Ising triangular-lattice fragment of six spins with a uniform cavity mode

With Pauli matrices X, Y, Z, and no cut-off on the quanta, whose energy is the unit,
H = h + a†a + gV(a + a†), g = 0.4,
h = 0.5(X₁ + X₂ + X₃ + X₄ + X₅ + X₆) + Z₁Z₂ + Z₂Z₃ + Z₂Z₆ + Z₃Z₄ + Z₃Z₆ + Z₄Z₅ + Z₄Z₆,
V = Z₁ + Z₂ + Z₃ + Z₄ + Z₅ + Z₆.
Enclose the lowest energy E.

Bounds are rounded outwards (lower ones down, upper ones up). Gaps come from the printed numbers.

h has the lowest level −5.584. With |A|² = A†A, dropping |a + gV|² leaves h − 0.16V² ≥ −6.162, where
V² = 6 + 2(Z₁Z₂ + Z₁Z₃ + Z₁Z₄ + Z₁Z₅ + Z₁Z₆ + Z₂Z₃ + Z₂Z₄ + Z₂Z₅ + Z₂Z₆ + Z₃Z₄ + Z₃Z₅ + Z₃Z₆ + Z₄Z₅ + Z₄Z₆ + Z₅Z₆).
The bound ignores the commutators
C = [h, V] = −i(Y₁ + Y₂ + Y₃ + Y₄ + Y₅ + Y₆),
D = [V, C] = −2(X₁ + X₂ + X₃ + X₄ + X₅ + X₆),
C†C = 6 + 2(Y₁Y₂ + Y₁Y₃ + Y₁Y₄ + Y₁Y₅ + Y₁Y₆ + Y₂Y₃ + Y₂Y₄ + Y₂Y₅ + Y₂Y₆ + Y₃Y₄ + Y₃Y₅ + Y₃Y₆ + Y₄Y₅ + Y₄Y₆ + Y₅Y₆).

Eigenstates have ⟨[H, Va]⟩ = ⟨(C − V)a − gV²⟩ = 0. Adding cg times this and its adjoint turns the square into |a + g(1 − c)V − gcC|², and leaves h − g²[(1 + c²)V² − c(1 − c)D + c²C†C]. Its lowest level, a lower bound on E for any c, is at least −6.133 at c = 0.05, −6.117 at 0.1, −6.113 at 0.15, −6.121 at 0.2 and −6.142 at 0.25 (near the best of eleven values tried, 30 ms in all). For c = 0.15 the operator is
h − 0.1636V² + 0.0204D − 0.0036C†C = −1.0032 + 0.4592(X₁ + X₂ + X₃ + X₄ + X₅ + X₆) − 0.0072(Y₁Y₂ + Y₁Y₃ + Y₁Y₄ + Y₁Y₅ + Y₁Y₆ + Y₂Y₃ + Y₂Y₄ + Y₂Y₅ + Y₂Y₆ + Y₃Y₄ + Y₃Y₅ + Y₃Y₆ + Y₄Y₅ + Y₄Y₆ + Y₅Y₆) + 0.6728(Z₁Z₂ + Z₂Z₃ + Z₂Z₆ + Z₃Z₄ + Z₃Z₆ + Z₄Z₅ + Z₄Z₆) − 0.3272(Z₁Z₃ + Z₁Z₄ + Z₁Z₅ + Z₁Z₆ + Z₂Z₄ + Z₂Z₅ + Z₃Z₅ + Z₅Z₆).

The adiabatic bound works with the coordinate q = (a + a†)/2 instead. The zero-point energy of an oscillator of frequency κ gives a†a ≥ (1 − κ²)q² − (1 − κ)/2, and what is left can be minimized at each q. The lowest level of h + 0.8qV is concave in q, so it lies above its chords, and its slope is at most 4.8 in size. At q = 0, ±0.4, …, ±2.8 it is at least −5.584, −6.112, −6.695, −7.304, −7.932, −8.578, −9.25, −9.964. With κ = 0.35 the worst piece is −5.477 − 1.5225q + 0.8775q² − 0.325, at q ≈ 0.868, so E ≥ −6.463. A finer and wider grid gives −6.461 at κ = 0.35, and a coherent state at q = 0.7 gives E ≤ −6.055.

Ritz gives −5.927 with 1 quantum, −6.038 with 2, −6.0780 with 4 and −6.0795821 with 8. From below, E ≥ x if every 64×64 pivot Fₙ = h + n − x − (n + 1)g²VFₙ₊₁⁻¹V is positive, where a completed square shows Fₙ ≥ n/2 for large n. With that and Ritz at 32 quanta, E is in [−6.0795827, −6.0795826] (0.1 s). Relative to the shift from h's level (≈ 0.496) the gaps are 17% (square), 6.7% (commutator) and 77% (adiabatic).

uncertified means | h | V² | D | C†C
lowest level at c = 0 | −5.55 | 3.85 | 4.40 | 6.37
at c = 0.15 | −5.54 | 3.86 | 3.97 | 6.38
Ritz state, with ⟨a†a⟩ ≈ 0.53 | −5.51 | 3.87 | 3.64 | 6.58

As g varies, with the lower bounds on the left:
g | square | commutator (c) | adiabatic (κ) | E | coherent state
0.1 | −5.618 | −5.614 (0.15) | −5.743 (0.82) | [−5.611, −5.610] | −5.598
0.2 | −5.722 | −5.708 (0.15) | −5.939 (0.65) | [−5.697, −5.696] | −5.678
0.3 | −5.900 | −5.871 (0.15) | −6.174 (0.5) | [−5.849, −5.848] | −5.826
0.4 | −6.162 | −6.113 (0.15) | −6.461 (0.35) | [−6.080, −6.079] | −6.055
0.6 | −7.152 | −7.019 (0.1) | −7.272 (0.15) | [−6.855, −6.854] | −6.811
0.8 | −16.234 | −16.226 (0.02) | −16.685 (0) | [−16.188, −16.187] | −16.183